Consistent marginals for the spin-(½, 1) XXZ chain

Each cell n ∈ ℤ has spins aₙ and bₙ of lengths ½ and 1 (ħ = 1), and

H = Σₙ [aˣₙbˣₙ + aʸₙbʸₙ + bˣₙaˣₙ₊₁ + bʸₙaʸₙ₊₁ + 0.5 (aᶻₙbᶻₙ + bᶻₙaᶻₙ₊₁)].

Bound the ground-state energy per cell, e, by requiring a cluster's density matrix to look translation invariant.

Gaps and percentages come from the printed, rounded numbers, unless stated otherwise.

On the consecutive sites b₁, a₂, b₂, a₃, b₃ (written b₁…b₃), sharing each term equally among its copies gives

K = (1/2) (aˣ₂bˣ₂ + aʸ₂bʸ₂ + aˣ₃bˣ₃ + aʸ₃bʸ₃ + bˣ₁aˣ₂ + bʸ₁aʸ₂ + bˣ₂aˣ₃ + bʸ₂aʸ₃) + (1/4) (aᶻ₂bᶻ₂ + aᶻ₃bᶻ₃ + bᶻ₁aᶻ₂ + bᶻ₂aᶻ₃),

whose translates add up to H. The lowest sectors of K begin at −1.332682 for total Sᶻ = 0 (26 states), −1.300 for ±1 (22) and −1.189 for ±2 (13). So e ≥ −1.33269 (bounds are verified and rounded outwards). Averaged over translations, the true state has the same reduced density matrix (marginal) on b₁a₂b₂ and b₂a₃b₃, and minimizing ⟨K⟩ under that condition raises the bound to −1.32399. To see what matters, each row below requires one more operator to have the same mean on all its copies in the cluster. Each was picked for its gain and simplicity, from up to 13 tried at that step.

operator | copies' means in the previous optimal density matrix | e ≥ | part of the full gain so far | lost if only this row is dropped (from unrounded values)
aˣₙbˣₙ + aʸₙbʸₙ | −0.567, −0.628 | −1.32735 | 61% | 52%
(bᶻₙ)² | 0.41, 0.48, 0.40 | −1.32536 | 84% | 23%
{bₙ·bₙ₊₁, bₙ₊₁·aₙ₊₁} (anticommutator) | −1.399, −1.426 | −1.32506 | 88% | 2%
{aₙ₊₁·bₙ, bₙ·bₙ₊₁} (anticommutator) | −1.427, −1.401 | −1.32475 | 91% | 9%
bᶻₙaᶻₙ₊₁(bᶻₙ₊₁)² | −0.018, −0.027 | −1.32419 | 98% | 8%
(bᶻₙ)²(bᶻₙ₊₁)² | 0.191, 0.186 | −1.32400 | 99.9% | 2%

The multipliers of these conditions add terms that cancel between translates. Rounded, they give the certificate

K′ = 0.78 (aˣ₂bˣ₂ + aʸ₂bʸ₂) + 0.22 (aˣ₃bˣ₃ + aʸ₃bʸ₃) + 0.5 (bˣ₁aˣ₂ + bʸ₁aʸ₂) + 0.5 (bˣ₂aˣ₃ + bʸ₂aʸ₃) + 0.25 aᶻ₂bᶻ₂ + 0.25 aᶻ₃bᶻ₃ + 0.25 bᶻ₁aᶻ₂ + 0.25 bᶻ₂aᶻ₃ − 0.08 (bᶻ₁)² + 0.08 (bᶻ₂)² + 0.02 {b₁·b₂, b₂·a₂} − 0.02 {b₂·b₃, b₃·a₃} − 0.04 {a₂·b₁, b₁·b₂} + 0.04 {a₃·b₂, b₂·b₃} + 0.14 bᶻ₁aᶻ₂(bᶻ₂)² − 0.14 bᶻ₂aᶻ₃(bᶻ₃)² + 0.08 (bᶻ₁)²(bᶻ₂)² − 0.08 (bᶻ₂)²(bᶻ₃)².

The lowest sectors of K′ begin at −1.324045 for total Sᶻ = 0, −1.306 for ±1 and −1.232 for ±2. So e ≥ −1.32405. The last row's −1.32400 uses the multipliers before rounding, and the full −1.32399 uses all the conditions, in separate certificates.

Matrix-product states of bond dimension χ give e ≤ −1.276 (χ = 2), −1.286 (χ = 4), −1.287 (χ = 8) and −1.288 (χ = 16 to 32). The best product state found has −1.000, so the correlation energy is about 0.288. The table's three lower bounds impose no condition, equal means for the terms of H, and equal marginals. The gap from the third to −1.288 is given relative to the correlation energy.

best cluster tried of each length | states | no condition | terms of H | marginals | gap | time
b₁a₂b₂ | 18 | −1.357 | −1.357 | −1.357 | 24% | 0.04 s
a₁…b₂ | 36 | −1.419 | −1.357 | −1.357 | 24% | 0.06 s
b₁…b₃ | 108 | −1.33269 | −1.3253 | −1.32399 | 12% | 0.1 s
a₁…b₃ | 216 | −1.366 | −1.315 | −1.310 | 7.6% | 0.2 s
b₁…b₄ | 648 | −1.313 | −1.306 | −1.304 | 5.6% | 2 s

Hence −1.304 ≤ e ≤ −1.288. The lower bound comes from the marginals on b₁…b₄, by a separate certificate that is not printed. On b₁…b₄, operators outside H close 11% of the gap left at −1.306.

uncertified mean (a selection) | optimum on 5 spins | on 7 | trial state
aˣₙbˣₙ + aʸₙbʸₙ | −0.592 | −0.581 | −0.571
bˣₙaˣₙ₊₁ + bʸₙaʸₙ₊₁ | −0.592 | −0.581 | −0.571
aᶻₙbᶻₙ | −0.140 | −0.141 | −0.146
bᶻₙaᶻₙ₊₁ | −0.140 | −0.141 | −0.146
(bᶻₙ)² | 0.455 | 0.475 | 0.493
{bₙ·bₙ₊₁, bₙ₊₁·aₙ₊₁} | −1.412 | −1.358 | −1.326
{aₙ₊₁·bₙ, bₙ·bₙ₊₁} | −1.412 | −1.358 | −1.326
bᶻₙaᶻₙ₊₁(bᶻₙ₊₁)² | −0.025 | −0.038 | −0.053

The optimum has entropy under 0.01 bits on b₁…b₃ but 1.61 on b₁a₂b₂, a drop that no translation-invariant state can have. On b₁…b₄ the drop is 0.77 bits.

With coefficient g on O = aᶻₙbᶻₙ + bᶻₙaᶻₙ₊₁, equal marginals within a₁…b₃ and freshly optimized trial states with χ ≤ 16 give:

g | e ≥ | e ≤ | product state | gap | ⟨O⟩ at the optimum | in the trial state
0.25 | −1.243 | −1.219 | −1.000 | 11% | −0.257 | −0.261
0.5 | −1.310 | −1.288 | −1.000 | 7.6% | −0.278 | −0.292
0.75 | −1.382 | −1.365 | −1.000 | 4.7% | −0.300 | −0.328
1 | −1.4626 | −1.4540 | −1.0000 | 1.9% | −0.487 | −0.445
1.5 | −1.8247 | −1.8221 | −1.5000 | 0.81% | −0.799 | −0.805